Choosing moments to bound the energy of tropolone in the Hubbard model

The molecule is C₇H₆O₂, with the SMILES O=C1C=CC=CC=C1O. Its nine heavy atoms, numbered in that order, have one π orbital each, and the nine bonds are 1–2–…–9 and 2–8. The Hamiltonian is H = −t Σ hᵢⱼ + Σ εᵢnᵢ + U Σ nᵢ↑nᵢ↓, where hᵢⱼ = Σσ (c†ᵢσ cⱼσ + h.c.) hops along a bond. Here t = 1 and U = 4, so energies are in units of t. The site energy εᵢ is −1 on oxygen 1, −4 on oxygen 9, and 0 elsewhere.

E₀ is the lowest energy of this finite lattice model with 10 π electrons. Which of 10 families of constraints raise a lower bound on it most?

Bounds are rounded outwards (lower ones down, upper ones up), and in the table of candidates, shares between 1.5% and 2% are rounded down. Unless stated otherwise, gaps and percentages come from the printed numbers.

The Hückel levels are −4.267, −2.141, −1.618, −1.193, −0.667, 0.506, 0.618, 1.809 and 1.952, so 10 free electrons close a shell below a gap of 1.173, at a total of −19.77. With the interaction, the best determinant found, which breaks spin symmetry with |n↑ − n↓| up to 0.83, gives E₀ ≤ −8.6864, and a Lanczos vector of spin 0 over 15,876 determinants gives E₀ ≤ −9.8135. Their difference, 1.1271, serves as the correlation energy.

A ground state makes the matrix ⟨A†B⟩ positive semidefinite for A, B in any list of operators, and has ⟨A†(Σnᵢ − 10)⟩ = 0, so the least ⟨H⟩ under these conditions is a lower bound. The first list has 1, cᵢσ, nᵢ, nᵢ↑nᵢ↓, cᵢ↑cᵢ↓, the spins Sᵢ and their adjoints. Averaging over spin rotations leaves 270 unknown moments, and the bound is −15.1870. No state has the optimal moments found. They make atom 2 empty, single and double with probabilities p₀ = 0.000, p₁ = 1.000 and p₂ = 0.000, for which Cauchy–Schwarz limits √(⟨h₁₂⟩² + ⟨h₂₃⟩² + ⟨h₂₈⟩²) to √(8p₁)(√p₀ + √p₂) = 0.00, yet they have √(1.621² + 0.836² + 0.794²) = 1.99.

At atom 2 the equations of motion are
  [c₂↑, H] = −c₁↑ − c₃↑ − c₈↑ + 4n₂↓c₂↑,
  [n₂↓c₂↑, H] = 4n₂↓c₂↑ − (n₂↓c₁↑ − S⁻₂c₁↓ + c†₁↓c₂↑c₂↓) − (n₂↓c₃↑ − S⁻₂c₃↓ + c†₃↓c₂↑c₂↓) − (n₂↓c₈↑ − S⁻₂c₈↓ + c†₈↓c₂↑c₂↓).
They suggest some of these 10 candidates, each taken together with adjoints, spin-rotated images and i ↔ j:
- Hubbard operators: nᵢ↓cᵢ↑ on the 9 atoms
- bond hops: c†ᵢσ cⱼσ′ on the 9 bonds
- spin-dressed electrons: Sᶻᵢcⱼ↑ + S⁻ᵢcⱼ↓ on the 9 bonds
- charge-dressed electrons: nᵢcⱼ↑ on the 9 bonds
- exchange operators: Sᵢ·Sⱼ on the 9 bonds
- spin-dressed Hubbard operators: Sᶻᵢ(nⱼ↓ − ½)cⱼ↑ + S⁻ᵢ(nⱼ↑ − ½)cⱼ↓ on the 9 bonds
- distant spin dressings: Sᶻᵢcₖ↑ + S⁻ᵢcₖ↓ on the 11 pairs i, k two bonds apart
- distant pair dressings: c†ₖ↓cᵢ↑cᵢ↓ on the 11 pairs i, k two bonds apart
- two-site density matrices: ρ ⪰ 0 on the 9 bonds
- three-site density matrices: ρ ⪰ 0 on the 11 connected triples

Each round tries every candidate left. The table gives the share of the remaining gap that it closes, and the best is kept. A row ends when its family is kept, and too large means over 3500 moments. Nothing tried in round 6 reaches 2%, so we stop there. Figures for sets whose bounds aren't printed use unrounded values.

candidate | round 1 | round 2 | round 3 | round 4 | round 5 | round 6
Hubbard operators | 84%
bond hops | 81% | 3% | 10% | 1.7% | 2% | 1%
spin-dressed electrons | 0% | 56%
charge-dressed electrons | 59% | 19% | 7% | 9% | 5% | too large
exchange operators | 0% | 0% | <0.1% | <0.1% | 1% | 0%
spin-dressed Hubbard operators | 0% | 29% | 17% | 30%
distant spin dressings | 0% | 26% | 42%
distant pair dressings | 1.8% | 3% | 3% | 4% | too large | too large
two-site density matrices | 38% | 0.1% | 1.6% | 1.6% | 3% | 0%
three-site density matrices | 76% | 21% | 26% | 8% | 14%

round | added | moments | largest block | seconds for the kept set | E₀ ≥ | gap/correlation energy
1 | Hubbard operators | 378 | 18 | 0.2 | −10.6475 | 74%
2 | spin-dressed electrons | 763 | 36 | 0.4 | −10.1799 | 33%
3 | distant spin dressings | 1546 | 58 | 2.6 | −10.0258 | 19%
4 | spin-dressed Hubbard operators | 2367 | 76 | 7.1 | −9.9616 | 13%
5 | three-site density matrices | 2829 | 76 | 17 | −9.9411 | 11%

The spin-dressed electrons work together with the Hubbard operators: they raise the bound by under 0.001 in round 1, but by 0.4676 in round 2. Once the Hubbard operators are in, the gain from bond hops falls from 4.355 to 0.021. Leaving one family out of the final set multiplies its gap by 2.6 (Hubbard operators), 2.0 (spin-dressed electrons), 1.59 (distant spin dressings), 1.53 (spin-dressed Hubbard operators) and 1.16 (three-site density matrices).

Here are some uncertified moments of the optima found, beside the trial state's. Spin correlations are left out where the energy needn't fix them yet.

moment | round 1 | round 2 | round 5 | trial state
⟨n₁⟩ | 1.075 | 1.091 | 1.097 | 1.114
⟨n₂⟩ | 0.991 | 0.987 | 0.974 | 0.966
⟨n₃⟩ | 1.003 | 0.996 | 0.993 | 0.988
⟨n₄⟩ | 1.001 | 0.998 | 0.996 | 0.995
⟨n₅⟩ | 1.001 | 1.000 | 0.999 | 0.999
⟨n₁↑n₁↓⟩ | 0.105 | 0.123 | 0.134 | 0.155
⟨n₂↑n₂↓⟩ | 0.121 | 0.119 | 0.115 | 0.110
⟨n₃↑n₃↓⟩ | 0.083 | 0.091 | 0.095 | 0.094
⟨n₄↑n₄↓⟩ | 0.092 | 0.097 | 0.100 | 0.101
⟨n₅↑n₅↓⟩ | 0.089 | 0.096 | 0.100 | 0.101
⟨h₁₂⟩ | 1.139 | 1.147 | 1.179 | 1.294
⟨h₂₃⟩ | 0.885 | 0.796 | 0.748 | 0.645
⟨h₂₈⟩ | 0.840 | 0.805 | 0.751 | 0.660
⟨h₃₄⟩ | 1.078 | 1.124 | 1.163 | 1.255
⟨h₄₅⟩ | 1.022 | 0.916 | 0.850 | 0.725
⟨S₁·S₂⟩ | – | −0.407 | −0.403 | −0.464
⟨S₂·S₃⟩ | – | −0.235 | −0.173 | −0.113
⟨S₂·S₈⟩ | – | −0.230 | −0.163 | −0.112
⟨S₃·S₄⟩ | – | −0.442 | −0.436 | −0.475

The mean occupations per one-electron orbital, each rounded on its own, are:

level | round 1 | round 2 | round 5 | trial state
−4.267 | 1.992 | 1.988 | 1.989 | 1.990
−2.141 | 1.886 | 1.839 | 1.834 | 1.829
−1.618 | 1.798 | 1.772 | 1.770 | 1.764
−1.193 | 1.775 | 1.776 | 1.763 | 1.746
−0.667 | 1.266 | 1.363 | 1.363 | 1.424
0.506 | 0.587 | 0.493 | 0.482 | 0.375
0.618 | 0.448 | 0.479 | 0.475 | 0.510
1.809 | 0.129 | 0.153 | 0.169 | 0.185
1.952 | 0.118 | 0.136 | 0.153 | 0.177

With the multipliers checked in interval arithmetic, the families kept give −9.9411 ≤ E₀ ≤ −9.8135.